Electrons at fillings 2/11, 2/7 and 1/2 of graphene's N = 2 Landau level, near a stronger dielectric

Spin-polarized electrons on the infinite plane are confined to graphene's N = 2 Landau level, with ν particles per flux quantum. Lengths are in magnetic lengths ℓ, and energies in e²/ℓ. A half-space with 9 times the host's permittivity begins at distance 0.4, which gives each unit charge an image −0.8. The pair potential is v(r) = 1/r − 0.8/√(r² + 0.64), with transform v̂(k) = 2π(1 − 0.8 exp(−0.8k))/k. The level's form factor is F = 1 − (3/4)x + (1/16)x², with x = k². We bound ε, the least interaction energy per particle less the uniform mean field, in this projected model.

Bounds are rounded outwards: lower ones and their terms down, and upper ones (the trial states' energies) up. Gaps and percentages come from the printed numbers.

The guiding centres Rⱼ have a structure factor s = ⟨|Σⱼ exp(ik·Rⱼ)|²⟩/N ≥ 0, averaged over angles and without the mean density's peak. Write x = k² and [f] = ∫s f exp(−x/2) dx. A particle has on average aₘ = 2ν − 2(−1)ᵐ + [Lₘ] ≥ 0 partners of relative angular momentum m, with Laguerre's Lₘ(x). The statistics make aₘ = 0 for even m. With U = (1 − (3/4)x + (1/16)x²)² v̂/(4π), ε = ε₀ + [U]/2, where ε₀ = −½∫U exp(−x/2) dx = −0.16754, rounded down. Since s ≥ 0, any W ≤ U has [W] ≤ [U]. A certificate is a W whose moment the constraints bound from below. Interval arithmetic proves each inequality for all x > 0.

Those are the pair constraints. For three-fermion operators O, ⟨O†O + OO†⟩ ≥ 0 gives matrix conditions on the same unknowns. T2 is for a pair with odd m and a hole with angular momentum j about it, up to some m + j. Its diagonal is aₘ/4 + [ψ] ≥ 1, where ψ = 2(i!/(i + l)!) xˡ Lᵢ⁽ˡ⁾(x)² exp(−x/2), i = min(m, j) and l = |m − j|. T1 is for three particles, up to some total angular momentum, and starts with 3a₁ + a₃ ≥ 16 − 16/(3ν).

ν = 2/11.
W = 0.1005L₀ + 0.0264L₁ + 0.0571L₂ + 0.0454L₃ + 0.0231L₄ + 0.0044L₅ = 0.2569 − 0.3912x + 0.3759x²/2 − 0.1818x³/6 + 0.0451x⁴/24 − 0.0044x⁵/120 ≤ U

x | 0.5 | 1 | 1.4 | 2 | 4 | 5.4 | 7 | 10
U | 0.1583 | 0.0313 | 0.0015 | 0.0164 | 0.2096 | 0.2838 | 0.2408 | 0.0093
W | 0.1046 | 0.0252 | 0.0015 | 0.0128 | 0.2036 | 0.2834 | 0.2308 | −0.0351

So [W] = 0.209 − 0.5138ν + 0.0264a₁ + 0.0454a₃ + 0.0044a₅, and ε ≥ −0.16754 + 0.05779 = −0.10975.

ν = 2/7.
W = 0.0606L₀ + 0.0403L₂ + 0.035L₃ + 0.0179L₄ + 0.0021L₅ = 0.1559 − 0.2677x + 0.2737x²/2 − 0.1276x³/6 + 0.0284x⁴/24 − 0.0021x⁵/120 ≤ U

x | 0.5 | 1 | 1.9 | 4 | 7 | 10 | 16.5
U | 0.1583 | 0.0313 | 0.0106 | 0.2096 | 0.2408 | 0.0093 | 3.795
W | 0.0537 | 0.0049 | 0.0104 | 0.1986 | 0.2402 | −0.0194 | 3.770

So [W] = 0.1634 − 0.3118ν + 0.035a₃ + 0.0021a₅, and ε ≥ −0.16754 + 0.03715 = −0.13039.

ν = 1/2. Use T2 for m = 1 and j = 1, with ψ = 2(1 − x)² exp(−x/2). The optimum with pair constraints alone violates it, with a₁/4 + [ψ] = 0.903.
W = 0.0831L₀ + 0.06635L₁ + 0.0514L₂ + 0.0283L₃ + 0.0123L₄ − 0.0005L₆ + 0.077ψ = 0.24095 − 0.30025x + 0.2026x²/2 − 0.0675x³/6 + 0.0048x⁴/24 + 0.003x⁵/120 − 0.0005x⁶/720 + 0.077ψ ≤ U

x | 0.5 | 1.2 | 2.1 | 4 | 7 | 9.5 | 15
U | 0.1583 | 0.0110 | 0.0232 | 0.2096 | 0.2408 | 0.0355 | 1.809
W | 0.1447 | 0.0109 | 0.0230 | 0.2023 | 0.2302 | 0.0347 | 1.777

So [W] ≥ 0.02308 + 0.0126a₃ + 0.077(a₁/4 + [ψ] − 1) + 0.0157(3a₁ + a₃ − 16/3), and ε ≥ −0.16754 + 0.01154 = −0.15600.

Upper bounds come from Hartree–Fock states. Uniform occupation gives νε₀, and each density wave adds its direct energy less its exchange. One crystal with nearly the same aₘ as another is left out.

State | ν = 2/11 | ν = 2/7 | ν = 1/2
uniform occupation | −0.0304 | −0.0478 | −0.0837
stripes | −0.0839 (period 5.4) | −0.1016 (period 5.3) | −0.1275 (period 5.6)
triangular Wigner crystal | −0.0985 | −0.1021 | −0.1068
triangular crystal of 2-particle bubbles | −0.0777 | −0.1100 | −0.1236
triangular crystal of 3-particle bubbles | – | −0.0879 | −0.1247
triangular crystal of 4-particle bubbles | – | −0.0646 | −0.1203

Optimized lower bounds follow, first from the pair constraints up to a given m, and last with one group of them left out.

Constraints | ν = 2/11 | ν = 2/7 | ν = 1/2 | Time
s ≥ 0 alone | −0.1676 | −0.1676 | −0.1676 | –
m ≤ 1 | −0.1676 | −0.1676 | −0.1676 | 0.04 s
m ≤ 3 | −0.1448 | −0.1538 | −0.1664 | 0.05 s
m ≤ 5 | −0.1096 | −0.1302 | −0.1613 | 0.1 s
m ≤ 7 | −0.1071 | −0.1300 | −0.1595 | 0.1 s
m ≤ 11 | −0.1069 | −0.1296 | −0.1594 | 0.09 s
m ≤ 15 | −0.1068 | −0.1293 | −0.1594 | 0.2 s
m ≤ 19 | −0.1068 | −0.1291 | −0.1593 | 0.1 s
pairs and T1 to 15 | −0.1068 | −0.1291 | −0.1472 | 0.2 s
pairs and T2 to 4 | −0.1068 | −0.1291 | −0.1545 | 0.2 s
pairs and T2 to 10 | −0.1067 | −0.1272 | −0.1459 | 0.4 s
pairs and T1 to 15 and T2 to 16 | −0.1064 | −0.1241 | −0.1435 | 1.1 s
m ≤ 19 without the statistics' zeros | −0.1068 | −0.1298 | −0.1604 | –
m ≤ 19 without aₘ ≥ 0 | −0.1653 | −0.1656 | −0.1662 | –

With gaps relative to the best trial state's gain over uniform occupation:
At ν = 2/11, −0.1064 ≤ ε ≤ −0.0985 (12%); T1 and T2 close 4.8% of the gap that pairs leave.
At ν = 2/7, −0.1241 ≤ ε ≤ −0.1100 (23%); T1 and T2 close 26% of the gap that pairs leave.
At ν = 1/2, −0.1435 ≤ ε ≤ −0.1275 (37%); T1 and T2 close 50% of the gap that pairs leave.

The first amplitudes at the relaxations' optima are uncertified, and 0 means under 0.0005.

m | 1 | 3 | 5 | 7
pseudopotential Vₘ | 0.118 | 0.115 | 0.0591 | 0.0435
ν = 2/11: aₘ with pair constraints | 0 | 0 | 0 | 0
with T1 and T2 | 0 | 0 | 0 | 0.57
in the best trial state | 0.01 | 0.09 | 0.46 | 1.09
ν = 2/7: aₘ with pair constraints | 0.42 | 0 | 0 | 5.55
with T1 and T2 | 0.44 | 0 | 1.50 | 1.66
in the best trial state | 1.01 | 0.14 | 0.59 | 1.18
ν = 1/2: aₘ with pair constraints | 1.78 | 0 | 3.17 | 3.72
with T1 and T2 | 1.67 | 0.73 | 3.00 | 1.71
in the best trial state | 1.77 | 1.32 | 1.85 | 2.26